Delsarte–Yudin and Cohn–Woo three-point bounds for 21 axes on ℝP⁶ with the Yukawa repulsion exp(−1.5r)/r

N = 21 undirected axes in ℝ⁷ act as classical particles. Two at an angle θ have the distance r = sin θ. The energy E sums exp(−1.5r)/r over all 210 pairs, and E₀ is its minimum.

Bounds are rounded outwards (lower ones down, upper ones up). The percentages that pairs and triples leave or close come from the printed bounds.

Write exp(−1.5r)/r as f(t), with t = cos²θ. The zonal polynomials of ℝP⁶ are P₁ = (7t − 1)/6, P₂ = (33t² − 18t + 1)/16, P₃ = (143t³ − 143t² + 33t − 1)/32, P₄ = (4199t⁴ − 6188t³ + 2730t² − 364t + 7)/384, … By the addition theorem, each structure factor S_k = 1 + (2/21) Σ_pairs P_k(t) is a sum of squares. For h = Σ c_k P_k,
E = 220.5 c₀ − 10.5 h(1) + Σ_pairs (f − h) + 10.5 Σ_(k≥1) c_k S_k,
so E₀ ≥ 220.5 c₀ − 10.5 h(1) if h ≤ f and c₁, c₂, … ≥ 0.

Where should h touch f? The uniform moments are ⟨t^j⟩ = 1/7, 1/21, … If S₁ to S_m vanished, a particle's 20 partners would have Σ t^j = 21⟨t^j⟩ − 1 = 2, 0, … up to j = m. Rule m, the Gauss or Radau quadrature for these sums, puts w partners at each root t of a polynomial. As f's derivatives are nonnegative, its Hermite interpolant there is an h ≤ f. Each has c_k ≥ 0, and proves E₀ ≥ 10.5 Σ w f. The last column is the rule's own 1 + Σ w P_(m+1)(t), which no real configuration can make negative. All entries are calculated from the unrounded t and w.
m | polynomial | t (w) | f(t) | lower bound | S_(m+1)
1 | 10t − 1 | 1/10 (20) | 0.2540 | 53.3440 | 0.41
At m = 2, the rule has a root outside (0, 1). Rule 1 has S₃ = 1.6, S₄ = 0.59, S₅ = 1.2, S₆ = 0.98, S₇ = 0.93, and nothing negative up to k = 12, so by duality those degrees add nothing.

The tangent at t = 0.1 is, to 6 decimals,
h = 0.254019 + 0.341942(t − 0.1)
= 0.219825 + 0.341942t
= 0.268674 + 0.293093 P₁.
Here f − h = (t − 0.1)² f⁽²⁾(ξ)/2 ≥ 0, h(1) = 0.561767 and E₀ ≥ 53.344.

Rule 1 needs equiangular axes with Σ_z (x·z)(z·y) = 3 x·y. Among the 19 triangles on a pair, positive minus negative products of cosines would number 1/√t = 3.1623, so 11.081 would be positive, which isn't an integer. About one particle, each of its partners would see others at azimuthal cosines 0.24 (×11.081), −0.462 (×7.919), so (from the unrounded values) their structure factors on S⁵ would start 0, 0, 0.59, 0.34, 1.83, 1.57.

For three distinct particles x, y, z let u = x·y, v = x·z, p = y·z − uv and q = (1 − u²)(1 − v²). The zonal polynomials of the azimuths about x become Q₀ = 1, Q₁ = p, Q₂ = (6p² − q)/5, Q₃ = (8p³ − 3pq)/5, Q₄ = (80p⁴ − 48p²q + 3q²)/35, Q₅ = (24p⁵ − 20p³q + 3pq²)/7, … Averaged over triples, for i, j of the parity of k, M_k[i, j] = 19⟨u^i v^j Q_k⟩ + ⟨u^(i+j) (1 − u²)^k⟩ is positive semidefinite, by the same addition theorem, and the Gram determinant requires q ≥ p². A semidefinite program adds this up to total degree D, and interval arithmetic verifies its bound (D = 20 lost precision and is left out).
D | moments | nearest shells t (w) with w > 0.06, uncertified | lower bound | seconds
8 | 14 | 0.1 (20) | no gain | 0.2
12 | 33 | 0.1 (20) | no gain | 0.2
16 | 63 | 0.1 (20) | no gain | 0.6

The best of 1000 numerical descents has, numerically, 3 kinds of site (12 + 8 + 1). Its pairs lie at t = 0.06887 (×72), 0.07359 (×4), 0.07369 (×12), 0.08285 (×12), 0.09873 (×36), 0.12801 (×24), 0.13039 (×12), 0.13516 (×12), 0.15645 (×8), 0.15836 (×18), where f = 0.2437, 0.2452, 0.2453, 0.2483, 0.2536, 0.2639, 0.2648, 0.2665, 0.2746, 0.2753 (at the unrounded t). Its verified energy gives 53.3440 ≤ E₀ ≤ 53.4403. Random positions average 60.670, so the correlation energy (the amount that the upper bound saves) is 7.230. Pairs alone leave 1.3% of the correlation energy. Triples close 0% of that at D = 8, 0% at D = 12 and 0% at D = 16, leaving 1.3%.